Euler–Rayleigh sums for a confined well in two dimensions

(a) A particle in two dimensions is kept in r < 1, with ∂ψ/∂n = −2ψ at r = 1. It has H = p² − λv, with ħ = 1 and v = 1/r + 1. Enclose the coupling λ₁ above which it has a negative level. Also bound the next such coupling λ₂ with the same symmetry.
(b) As in (a), with v = 1/r + 2.
(c) As in (a), with v = 1/r + 3.

Bounds are rounded outwards (lower ones down, upper ones up). Gaps and percentages come from the rounded numbers as printed.

(a) The lowest state f is radial. Here ∇²f = f″ + f′/r, with weight r. The wall sets f′(1) = −2f(1). The regular solution of −∇²f = λvf is Σ(−λ)ᵏfₖ, with f₀ = 1, and each rⁿ in vfₖ puts rⁿ⁺²/((n + 2)²) into fₖ₊₁. With cₖ = fₖ(1) + fₖ′(1)/2, Σ(−λ)ᵏcₖ is entire of order ½ and equals Π(1 − λ/λⱼ). Newton's identities give sₖ = Σλⱼ⁻ᵏ, and sₖ^(−1/k) < λ₁ < sₖ₋₁/sₖ.

Order 1:
  f₁ = r + r²/4
  c₁ = 3/2 + 1/2 = 2
  s₁ = c₁ = 2
so λ₁ ≥ 0.5.

Order 2:
  f₂ = r²/4 + 5r³/36 + r⁴/64
  c₂ = 1/2 + 25/72 + 3/64 = 515/576
  s₂ = c₁s₁ − 2c₂ = 4 − 515/288 = 637/288
so λ₁ ≥ 0.672 and λ₁ ≤ 0.905.

Order 3:
  f₃ = r³/36 + 7r⁴/288 + 89r⁵/14400 + r⁶/2304
  c₃ = 5/72 + 7/96 + 623/28800 + 1/576 = 1591/9600
  s₃ = c₁s₂ − c₂s₁ + 3c₃ = 637/144 − 515/288 + 1591/3200 = 30073/9600
so λ₁ ≥ 0.6834 and λ₁ ≤ 0.7061.

Order 4:
  f₄ = r⁴/576 + r⁵/480 + 439r⁶/518400 + 127r⁷/940800 + r⁸/147456
  c₄ = 1/192 + 7/960 + 439/129600 + 381/627200 + 5/147456 = 26870773/1625702400
  s₄ = c₁s₃ − c₂s₂ + c₃s₁ − 4c₄ = 30073/4800 − 328055/165888 + 1591/4800 − 26870773/406425600 = 370089737/81285120
so λ₁ ≥ 0.68458 and λ₁ ≤ 0.68804.

So 0.68458 ≤ λ₁ ≤ 0.68804, a gap of 0.51% of λ₁ itself. Numerically (uncertified) λ₁ ≈ 0.684751. On the same scale the lower bounds 0.50000, 0.67200, 0.68340 and 0.68458 miss it by 27%, 1.9%, 0.20% and 0.025%, and the upper bounds 0.90500, 0.70610 and 0.68804 by 32%, 3.1% and 0.48%.

Removing the first term from s₂, which works best, gives λ₂ ≥ (637/288 − 1/0.68804²)^(−1/2) ≥ 3.1, against about 3.89 (uncertified).

(b) Order 1:
  f₁ = r + r²/2
  c₁ = 3/2 + 1 = 5/2
  s₁ = c₁ = 5/2
so λ₁ ≥ 0.4.

Order 2:
  f₂ = r²/4 + 5r³/18 + r⁴/16
  c₂ = 1/2 + 25/36 + 3/16 = 199/144
  s₂ = c₁s₁ − 2c₂ = 25/4 − 199/72 = 251/72
so λ₁ ≥ 0.5355 and λ₁ ≤ 0.7172.

Order 3:
  f₃ = r³/36 + 7r⁴/144 + 89r⁵/3600 + r⁶/288
  c₃ = 5/72 + 7/48 + 623/7200 + 1/72 = 2273/7200
  s₃ = c₁s₂ − c₂s₁ + 3c₃ = 1255/144 − 995/288 + 2273/2400 = 2483/400
so λ₁ ≥ 0.54411 and λ₁ ≤ 0.5616.

Order 4:
  f₄ = r⁴/576 + r⁵/240 + 439r⁶/129600 + 127r⁷/117600 + r⁸/9216
  c₄ = 1/192 + 7/480 + 439/32400 + 381/78400 + 5/9216 = 787313/20321280
  s₄ = c₁s₃ − c₂s₂ + c₃s₁ − 4c₄ = 2483/160 − 49949/10368 + 2273/2880 − 787313/5080320 = 11517493/1016064
so λ₁ ≥ 0.54499 and λ₁ ≤ 0.54763.

So 0.54499 ≤ λ₁ ≤ 0.54763, a gap of 0.48% of λ₁ itself. Numerically (uncertified) λ₁ ≈ 0.545118. On the same scale the lower bounds 0.40000, 0.53550, 0.54411 and 0.54499 miss it by 27%, 1.8%, 0.18% and 0.023%, and the upper bounds 0.71720, 0.56160 and 0.54763 by 32%, 3.0% and 0.46%.

Removing the first term from s₂, which works best, gives λ₂ ≥ (251/72 − 1/0.54763²)^(−1/2) ≥ 2.5, against about 3.14 (uncertified).

(c) Order 1:
  f₁ = r + 3r²/4
  c₁ = 3/2 + 3/2 = 3
  s₁ = c₁ = 3
so λ₁ ≥ 0.333.

Order 2:
  f₂ = r²/4 + 5r³/12 + 9r⁴/64
  c₂ = 1/2 + 25/24 + 27/64 = 377/192
  s₂ = c₁s₁ − 2c₂ = 9 − 377/96 = 487/96
so λ₁ ≥ 0.4439 and λ₁ ≤ 0.5914.

Order 3:
  f₃ = r³/36 + 7r⁴/96 + 89r⁵/1600 + 3r⁶/256
  c₃ = 5/72 + 7/32 + 623/3200 + 3/64 = 15257/28800
  s₃ = c₁s₂ − c₂s₁ + 3c₃ = 487/32 − 377/64 + 15257/9600 = 104807/9600
so λ₁ ≥ 0.45077 and λ₁ ≤ 0.46467.

Order 4:
  f₄ = r⁴/576 + r⁵/160 + 439r⁶/57600 + 1143r⁷/313600 + 9r⁸/16384
  c₄ = 1/192 + 7/320 + 439/14400 + 10287/627200 + 45/16384 = 13857757/180633600
  s₄ = c₁s₃ − c₂s₂ + c₃s₁ − 4c₄ = 104807/3200 − 183599/18432 + 15257/9600 − 13857757/45158400 = 217426001/9031680
so λ₁ ≥ 0.451454 and λ₁ ≤ 0.453499.

So 0.451454 ≤ λ₁ ≤ 0.453499, a gap of 0.45% of λ₁ itself. Numerically (uncertified) λ₁ ≈ 0.4515500. On the same scale the lower bounds 0.333000, 0.443900, 0.450770 and 0.451454 miss it by 26%, 1.7%, 0.17% and 0.021%, and the upper bounds 0.591400, 0.464670 and 0.453499 by 31%, 2.9% and 0.43%.

Removing the first term from s₂, which works best, gives λ₂ ≥ (487/96 − 1/0.453499²)^(−1/2) ≥ 2.1, against about 2.66 (uncertified).